The dipole moment μ_y of methyl isocyanate from energy bounds alone

Methyl isocyanate, C₂H₃NO, has the SMILES CN=C=O, whose order numbers its heavy atoms. The conformer taken has these (x, y, z) in Å and their images under x → −x: C1 (0, 0.03, 0.91), N2 (0, −0.50, −0.43), C3 (0, −0.12, −1.57), O4 (0, 0.12, −2.73), H on C1 (−0.89, 0.64, 1.10), H on C1 (0, −0.80, 1.62). Ĥ is the Coulomb Hamiltonian of 22 electrons (8 more are frozen) in 13 orbitals: 5a′² 6a′² 7a′² 8a′² 9a′² 1a″² 10a′² 2a″² 11a′² 12a′² 3a″² of Hartree–Fock (RHF) in cc-pVDZ, and the lowest 2 of the 8 virtual combinations closest to the STO-3G space. Its rounded integrals define a finite-basis problem, not the continuum one. Energies are in mEh, with totals counted from E(RHF) = −206.806 Eh. The Fock levels are 5a′ −1441 (65% on O4), 6a′ −1267 (51% on N2), 7a′ −999 (40% on C1), 8a′ −735 (39% on O4), 9a′ −690 (47% on O4), 1a″ −653 (25% on C3), 10a′ −650, 2a″ −590 (32% on O4), 11a′ −581 (32% on O4), 12a′ −433 (54% on N2), 3a″ −415 (52% on N2), 13a′ 265 (55% on C3) and 4a″ 313 (56% on C3). Percentages are uncertified weights of orbitals on atoms and, below, of vectors in excitations i → a of the RHF determinant (only the largest are listed).

ψ is the lowest of 1226 ¹A′ states (in Cs), and A is the dipole moment μ_y, Σqy over all charges q, about the centre of nuclear charge (in D). Operators are projected on these states. Enclose ⟨A⟩ in ψ from the concavity of the lowest energy of Ĥ + λA, using a sharp floor under the second level and these trial states, found anew at each λ in fixed orbitals: Ritz vectors in the Hartree–Fock determinant's Krylov spaces. Bounds are rounded outwards. Widths are taken from the printed bounds; other table entries, intermediate steps and diagnostics use unrounded values.

As exceptions, the worked example's bounds on ⟨A⟩, its δ, each λ* and ratios quoted in the text come from the printed numbers. The Ritz bound U is rounded up, and Temple's L down.

Shell by shell, RHF gives 1.184 (frozen electrons) − 2×0.618 (5a′) + 2×0.989 (6a′) + 2×0.045 (7a′) − 2×0.548 (8a′) − 2×0.552 (9a′) − 2×0.306 (1a″) + 2×0.656 (10a′) − 2×1.384 (2a″) − 2×0.078 (11a′) + 2×1.186 (12a′) + 2×0.374 (3a″) ≈ 0.71. A's spectrum lies between A₋ = −10.5 and A₊ = 13.4. With ψ as a trial state, the lowest ¹A′ level of Ĥ + λ(A − 0.7) obeys E₀(λ) ≤ E₀(0) + λ(⟨A⟩ − 0.7). So ⟨A⟩ is enclosed by a Ritz bound U ≥ E₀(0) and Temple's L = E − σ²/(β − E) ≤ E₀(±λ), where E and σ are a trial state's mean energy and spread. β is the second level (at λ = 0, 51% 12a′ → 13a′) rounded down, and is proved by an untimed Cholesky factorization after lifting the lowest state. λ is in mEh per D.

Krylov 4 (4 functions) has U = −66.12. At λ = 20, L = −71.610 − 47.531²/(253 + 71.610) > −78.58, so ⟨A⟩ ≥ 0.7 + (−78.58 + 66.12)/20 ≈ 0.07. At λ = −20, L = −68.723 − 40.623²/(270 + 68.723) ≈ −73.60, so ⟨A⟩ ≤ 0.7 + (−66.12 + 73.60)/20 ≈ 1.08.
λ | E | σ | β | L | ⟨A⟩
−100 | −159.32 | 97.8 | 176 | −187.85 | ≤ 1.92
−50 | −87.79 | 56.2 | 257 | −96.96 | ≤ 1.32
−20 | −68.72 | 40.6 | 270 | −73.60 | ≤ 1.08
−10 | −66.42 | 38.9 | 269 | −70.95 | ≤ 1.19
−5 | −66.02 | 39.0 | 268 | −70.58 | ≤ 1.60
0 | −66.13 | 39.7 | 266 | −70.88 | –
5 | −66.74 | 41.0 | 263 | −71.84 | ≥ −0.45
10 | −67.85 | 42.8 | 260 | −73.44 | ≥ −0.04
20 | −71.61 | 47.5 | 253 | −78.58 | ≥ 0.07
50 | −95.14 | 66.5 | 218 | −109.28 | ≥ −0.17
100 | −173.62 | 105 | 129 | −209.77 | ≥ −0.74

Summed over excited states, the uncertified curvature −E₀″(0) is χ = 2×1.20²/562 (44% 3a″ → 4a″) + 2×0.938²/686 (21% 8a′ → 13a′) + 2×1.16²/695 (33% 2a″ → 4a″) + 2×1.21²/726 (55% 1a″ → 4a″) + … ≈ 0.0217. If the uncertainty δ = U − L(0) = 4.76 and χ stayed constant, ±λ would give a width of 2δ/λ + χλ, which is least, 0.91, at λ* = √(9.52/0.0217) ≈ 21. Of the actual 1.0, rounding aside, about 47% comes from the errors of L, 44% from curvature and the rest from the error of U. Upper bounds E cannot replace L: doing so at λ = ±0.5 would claim [0.6234, 0.6335], and miss the true 0.6175.

For each trial space, trying round λ in a range set by λ*, the excitation gap and A's spread, and with the width in units of 0.0933, the distance from RHF's 0.7108 to the uncertified true 0.6175:
trial | dimension | ms each | δ | λ* | best λ tried | lower | upper | width
RHF | 1 | <0.1 | 350 | 180 | ±50 | −10 | 10 | 210
Krylov 2 | 2 | 2 | 63 | 76 | ±50 | −2.1 | 2.8 | 53
Krylov 4 | 4 | 3 | 4.8 | 21 | ±20 | 0.07 | 1.08 | 11
Krylov 6 | 6 | 4 | 0.36 | 5.8 | ±5 | 0.48 | 0.75 | 2.9
Krylov 8 | 8 | 6 | 0.024 | 1.5 | ±2 | 0.582 | 0.651 | 0.74
Krylov 12 | 12 | 9 | 0.00091 | 0.29 | ±0.2 | 0.610 | 0.625 | 0.16

From Krylov 4 to Krylov 12, δ shrinks 5300-fold and the width 67-fold. The RHF value, 0.7108, is first excluded by Krylov 8, and Krylov 12 proves that correlation in this space lowers ⟨A⟩ by 0.085 to 0.101 D. ⟨A⟩ is positive, as Krylov 4 is the first to prove. Of the uncertified shift, −0.0933, changes of occupation (chiefly 1a″ −0.012, 12a′ −0.029, 3a″ −0.032, 13a′ +0.055 and 4a″ +0.055) supply −0.0052. The other −0.0881 is off-diagonal, A_pq times the density matrix, with its largest terms from 1a″–4a″ (2×0.509×(−0.0302) ≈ −0.031), 2a″–4a″ (2×0.646×0.0213 ≈ 0.028) and 1a″–3a″ (2×1.42×(−0.00673) ≈ −0.019).

Varying C3–O4 (moving its two sides rigidly), with new orbitals, Krylov 12 gives:
C3–O4 | RHF value | β − U | δ | λ | lower | upper
1.00 Å | 1.068 | 402 | 0.00032 | ±0.2 | 0.9748 | 0.9817
1.18 Å | 0.711 | 333 | 0.00091 | ±0.2 | 0.610 | 0.625
1.40 Å | 0.387 | 288 | 0.0019 | ±0.5 | 0.286 | 0.307
1.60 Å | 0.248 | 304 | 0.0027 | ±0.5 | 0.063 | 0.089

So ⟨A⟩ falls at each step from 1.00 Å to 1.60 Å.